Where the heavier nuclei go in LiH₄⁶⁺ as a piece of the face-centred cubic lattice

Sites 1–5 are fixed at (0,0,1), (1,0,0), (1,0,2), (1,2,2) and (2,1,2), in units of 1.1/√2. Arrangement I has Li on 1; II has Li on 2; III has Li on 3. The other sites hold protons. An electron in ℝ³ has H = −½Δ − Σ Zᵢ/rᵢ in atomic units, Zᵢ being the 5 charges and rᵢ its distances to them. How do I, II and III rank by the ground energy E, and by E + U with the nuclear repulsion U?

Bounds are rounded outwards (lower ones down, upper ones up). Differences and the percentage come from the printed bounds.

First, each one's point group, its repulsion, and the upper bound from an atomic orbital exp(−Zᵢrᵢ) on the best site:
I (C₁): U = 8/1.1 + 2/√2.42 + 7/√3.63 + 1/2.2 is in [12.6869, 12.6870]. Site 1 feels the potential 2/1.1 + 2/1.91 ≈ 2.87, and gives E ≤ −7.35.
II (C₁): U = 6/1.1 + 4/√2.42 + 5/√3.63 + 3/2.2 is in [12.0137, 12.0138]. Site 2 feels the potential 1/1.1 + 1/1.56 + 1/1.91 + 1/2.2 ≈ 2.53, and gives E ≤ −7.02.
III (C₂): U = 8/1.1 + 6/√2.42 + 3/√3.63 + 1/2.2 is in [13.1588, 13.1589]. Site 3 feels the potential 2/1.1 + 2/1.56 ≈ 3.10, and gives E ≤ −7.59.

By Lieb's monotonicity theorem, E can't fall if none of the 10 distances shrinks. No matching of equal nuclei does that for any two of I, II and III.

Write E = −k²/2. Relative to −½Δ + k²/2, each k/rᵢ has the eigenvalue 1/n on the nth shell of Sturmians (hydrogen orbitals with exponent k) about its site. Raising these to 1/(N+1) past shell N can only strengthen the attraction, and dropping them only weaken it, so finite matrices enclose E (Birman–Schwinger). The table has these enclosures, and how many of the 3 pairs they order.
N | I | II | III | by E | by E+U | time
2 | [−9.48, −5.40] | [−9.44, −5.12] | [−9.49, −5.50] | 0 | 0 | 30 ms
4 | [−7.89, −6.71] | [−7.67, −6.29] | [−8.01, −7.07] | 0 | 0 | 60 ms
6 | [−7.60, −7.17] | [−7.31, −6.79] | [−7.78, −7.45] | 1 | 1 | 0.2 s
9 | [−7.49, −7.33] | [−7.18, −6.98] | [−7.70, −7.57] | 3 | 3 | 3.1 s

With the best bounds above, the differences in E are I − III in [0.10, 0.35] and II − I in [0.17, 0.47]. So III < I < II. The widest enclosure is 39% of the least difference between III and II, 0.41. The differences in E + U are I − II in [0.20, 0.51] and III − I in [0.12, 0.38]. So II < I < III.